Partition function of an Ising spin glass on a wheel of 7 spokes

Spins σ = ±1 on sites a to h have H = −ΣJσσ′ over 14 bonds.
J = 1: ab, af, ag, bc, bh, cd, ef, fg, gh
J = −1: ac, ad, ae, ah, de
Bound ln Z at kT = 2.

Bounds are rounded outwards (lower ones down, upper ones up), and the gaps between them come from the printed numbers.

As a trial state, keep only the tree ad, ag, bc, bh, cd, ef, fg. Correlations multiply along it, with t = tanh(1/2) = 0.4621, so the other bonds' J⟨σσ⟩ are: ab via dc, −t³; ac via d, t²; ae via gf, −t³; af via g, t²; ah via dcb, t⁴; de via agf, t⁴; gh via adcb, −t⁵. Gibbs–Bogoliubov adds (2t² − 2t³ + 2t⁴ − t⁵)/T to 8 ln 2 + 7 ln cosh(1/2), so ln Z ≥ 6.535. Retuning the tree's correlations gives 6.610, with ad moving most, to −0.68.

If a random tree contains each bond with probability ρ, then H is the mean of tree models with couplings J/ρ, and convexity bounds ln Z from above. With the two trees
ab, ag, bc, cd, de, ef, gh
ac, ad, ae, af, ah, bh, fg
equally likely, ln Z ≤ 8 ln 2 + 7 ln cosh(1) ≤ 8.582. Over all 841 spanning trees, ρ is the effective resistance: 13/29 on ab, ac, ad, ae, af, ag, ah; 16/29 on bc, bh, cd, de, ef, fg, gh. That gives 8.598.

Any n sites can hold Σρ ≤ n − 1, and within that limit the best ρ evens out |J|/ρ. The densest part is the whole graph, with Σ|J| = 14 for seven tree bonds. So ln Z ≤ 8 ln 2 + 7 ln cosh(1) ≤ 8.582, whatever the signs.

Splitting Z by the relative signs of some spins merges them into one, which feels the sum of their fields. Each line bounds one branch's ln Z with its own best ρ, after any constant ΣJσσ′/T among the merged spins.
a = b: field −d − e + f + g; 1/2 + 7 ln 2 + 4 ln cosh(7/8) + 2 ln cosh(1/2) ≤ 6.961
a = −b: field −2c − d − e + f + g − 2h; −1/2 + 7 ln 2 + 6 ln cosh(13/12) ≤ 7.344
a = b = e: field −2d + 2f + g; 6 ln 2 + 3 ln cosh(1) + 2 ln cosh(1/2) ≤ 5.70046
a = b = −e: field g; 1 + 6 ln 2 + 4 ln cosh(1/2) ≤ 5.63935
a = −b = e: field −2c − 2d + 2f + g − 2h; −1 + 6 ln 2 + 2 ln cosh(5/4) + 3 ln cosh(7/6) ≤ 6.12859
a = −b = −e: field −2c + g − 2h; 6 ln 2 + 3 ln cosh(1) + 2 ln cosh(1/2) ≤ 5.70046
a = b = e = g: field −2d + 3f + h; 1/2 + 5 ln 2 + ln cosh(3/2) + ln cosh(1) + 2 ln cosh(1/2) ≤ 5.4952
a = b = e = −g: field −2d + f − h; −1/2 + 5 ln 2 + ln cosh(1) + 3 ln cosh(1/2) ≤ 3.7599
a = b = −e = g: field f + h; 3/2 + 5 ln 2 + 3 ln cosh(1/2) ≤ 5.3261
a = b = −e = −g: field −f − h; 1/2 + 5 ln 2 + 3 ln cosh(1/2) ≤ 4.3261
a = −b = e = g: field −2c − 2d + 3f − h; −1/2 + 5 ln 2 + ln cosh(3/2) + 2 ln cosh(5/4) + ln cosh(1/2) ≤ 5.2128
a = −b = e = −g: field −2c − 2d + f − 3h; −3/2 + 5 ln 2 + ln cosh(3/2) + 2 ln cosh(5/4) + ln cosh(1/2) ≤ 4.2128
a = −b = −e = g: field −2c + f − h; 1/2 + 5 ln 2 + ln cosh(1) + 3 ln cosh(1/2) ≤ 4.7599
a = −b = −e = −g: field −2c − f − 3h; −1/2 + 5 ln 2 + ln cosh(3/2) + ln cosh(1) + 2 ln cosh(1/2) ≤ 4.4952
The table sums Z over these branches and those of further splits, giving each its own retuned tree for the lower bound. The spins are picked greedily for the upper bound, in an untimed search. Gaps are relative to ln Z − 8 ln 2, which by enumeration is 1.376.
spins merged | ln Z ≥ | ln Z ≤ | gap | time
ab | 6.782 | 7.864 | 79% | 0.06 s
abe | 6.890 | 7.199 | 22% | 0.08 s
abeg | 6.919 | 6.933 | 1.0% | 0.04 s
abegc | 6.921 | 6.922 | 0.073% | 0.02 s

Of seven rings of 3 bonds, abc, abh, ade, aef and agh are frustrated; of seven rings of 4 bonds, abcd, acde, aefg and afgh are frustrated. Enumeration gives the levels −8 (×4), −6 (×16), −4 (×34), −2 (×54), … and ln Z = 6.921. Bethe's choice ρ = 1 gives 7.227, which the bounds already show to be too high. At other temperatures, without branching, ln Z is bounded as follows.
T | tree ≥ | exact | reweighted ≤
8 | 5.60 | 5.65 | 5.77
4 | 5.79 | 5.93 | 6.39
1 | 9.70 | 9.94 | 14.83
1/2 | 17.42 | 17.46 | 28.70